Sharing the kinetic energy among the terms of the potential −0.25/r^(3/2) − 10/r + r⁶ in four dimensions

In the continuum in four dimensions, H = −∇² + V(r) (ħ = 1, mass ½), with V(r) = −0.25/r^(3/2) − 10/r + r⁶. Bound the lowest level E for ℓ = 0, ℓ = 2 and ℓ = 4 by splitting H into three one-term problems. Errors, in brackets, are relative to the kinetic energy.

Bounds are rounded outwards (lower ones down, upper ones up), and the scaled levels ε are rounded down. Errors come from the printed numbers.

Give each term a share x of T = −∇². The lowest level of a sum is at least the sum of the lowest levels, which by scaling are 0.00390625ε/x³ for −0.25/r^(3/2), 100ε/x for −10/r and x^(3/4) ε for r⁶. Each ε is the level for coefficients of unit size. It depends on λ, where the centrifugal term is (λ² − ¼)/r². For −1/r, ε = −1/(1 + 2λ)². Validated node counts bound ε from below in the other cases. The best shares make ⟨T⟩ equal in the pieces' own ground states. Next, λ²/r² can have its own shares y, so that a piece's kinetic part is proportional to x(−d²/dr² − 1/(4r²)) + yλ²/r², and its own λ is λ√(y/x). The best y make the pieces agree on ⟨1/r²⟩ too. Moments are uncertified, as is a piece's slack, which is its energy in the true state minus its lowest level. Errors are measured from the middle of the true level's interval.

For ℓ = 0, λ = 1, and the true level has −11.8379 < E < −11.8378, ⟨T⟩ ≈ 13.8 and ⟨1/r²⟩ ≈ 9.09. With ε = −0.0178006, −1/9 and 6.29849, equal shares give −0.002 − 33.33 + 2.76, or E ≥ −30.6 (136%), and ⟨T⟩ ≈ 0.0169, 100 and 6.22. Shares 0.0631, 0.9201 and 0.0168 give −0.277 − 12.076 + 0.294, or E ≥ −12.06 (1.6%), with ⟨T⟩ ≈ 13.2, 13.1 and 13.1, and ⟨1/r²⟩ ≈ 9.84, 8.75 and 5.74. With both kinds of share:
term | x | y | own λ | ε | level | ⟨1/r²⟩ | share of slack
−0.25/r^(3/2) | 0.034 | 0.0752 | 1.4872 | −0.00276713 | −0.275 | 8.92 | 3%
−10/r | 0.902 | 0.9145 | 1.0069 | −0.110096 | −12.206 | 8.92 | 28%
r⁶ | 0.064 | 0.0103 | 0.40117 | 3.97762 | 0.506 | 8.94 | 69%
This sums to E ≥ −11.98 (1.0%), so y removes 36% of the error. The radial function exp(−½r/b) has ⟨H⟩ ≈ 0.25/b² − 0.0553892/b^(3/2) − 3.33333/b + 60480b⁶. At b = 0.131 that is 14.5679 − 1.1682 − 25.4453 + 0.3057, so E ≤ −11.739 (0.72%). The radial function exp(−½(r/b)^1.1) has ⟨H⟩ ≈ 0.374577/b² − 0.0740735/b^(3/2) − 4.075/b + 12648.1b⁶. At b = 0.163 that is 14.0983 − 1.1256 − 25.0000 + 0.2372, so E ≤ −11.790 (0.35%).

For ℓ = 2, λ = 3, and the true level has 6.0791 < E < 6.0792, ⟨T⟩ ≈ 13.7 and ⟨1/r²⟩ ≈ 1.14. With ε = −0.0000746152, −1/49 and 16.0508, equal shares give −8×10⁻⁶ − 6.12 + 7.04, or E ≥ 0.9 (38%), and ⟨T⟩ ≈ 0.0000708, 18.4 and 15.8. Shares 0.0159, 0.386 and 0.5981 give −0.073 − 5.287 + 10.916, or E ≥ 5.55 (3.9%), with ⟨T⟩ ≈ 13.7, 13.7 and 13.7, and ⟨1/r²⟩ ≈ 1.36, 1.30 and 1.05. With both kinds of share:
term | x | y | own λ | ε | level | ⟨1/r²⟩
−0.25/r^(3/2) | 0.0022 | 0.0188 | 8.7698 | −0.000000183054 | −0.0672 | 1.14
−10/r | 0.11 | 0.462 | 6.1482 | −0.00565635 | −5.1421 | 1.14
r⁶ | 0.8878 | 0.5192 | 2.2942 | 12.2914 | 11.2418 | 1.14
This sums to E ≥ 6.032 (0.34%), so y removes 91% of the error. The radial function r² exp(−½(r/b)^2.2) has ⟨H⟩ ≈ 5.01225/b² − 0.123797/b^(3/2) − 6.1439/b + 58.2766b⁶. At b = 0.604 that is 13.7391 − 0.2637 − 10.1720 + 2.8295, so E ≤ 6.133 (0.39%).

For ℓ = 4, λ = 5, and the true level has 19.9696 < E < 19.9697, ⟨T⟩ ≈ 22.4 and ⟨1/r²⟩ ≈ 0.722. With ε = −0.00000449113, −1/121 and 28.3157, equal shares give −5×10⁻⁷ − 2.48 + 12.42, or E ≥ 9.9 (45%), and ⟨T⟩ ≈ 4.26×10⁻⁶, 7.44 and 27.9. Shares 0.00696, 0.192 and 0.80104 give −0.0520 − 4.3044 + 23.9755, or E ≥ 19.61 (1.6%), with ⟨T⟩ ≈ 22.4, 22.4 and 22.4, and ⟨1/r²⟩ ≈ 0.839, 0.815 and 0.706. With both kinds of share:
term | x | y | own λ | ε | level | ⟨1/r²⟩
−0.25/r^(3/2) | 0.00065 | 0.00785 | 17.376 | −0.00000000339663 | −0.0483 | 0.724
−10/r | 0.038 | 0.221 | 12.058 | −0.00158527 | −4.1718 | 0.725
r⁶ | 0.96135 | 0.77115 | 4.4782 | 24.9015 | 24.1761 | 0.722
This sums to E ≥ 19.956 (0.061%), so y removes 96% of the error. The radial function r⁴ exp(−½(r/b)^2.5) has ⟨H⟩ ≈ 10.51135/b² − 0.108711/b^(3/2) − 5.68235/b + 58.8814b⁶. At b = 0.684 that is 22.4671 − 0.1922 − 8.3075 + 6.0300, so E ≤ 19.998 (0.13%).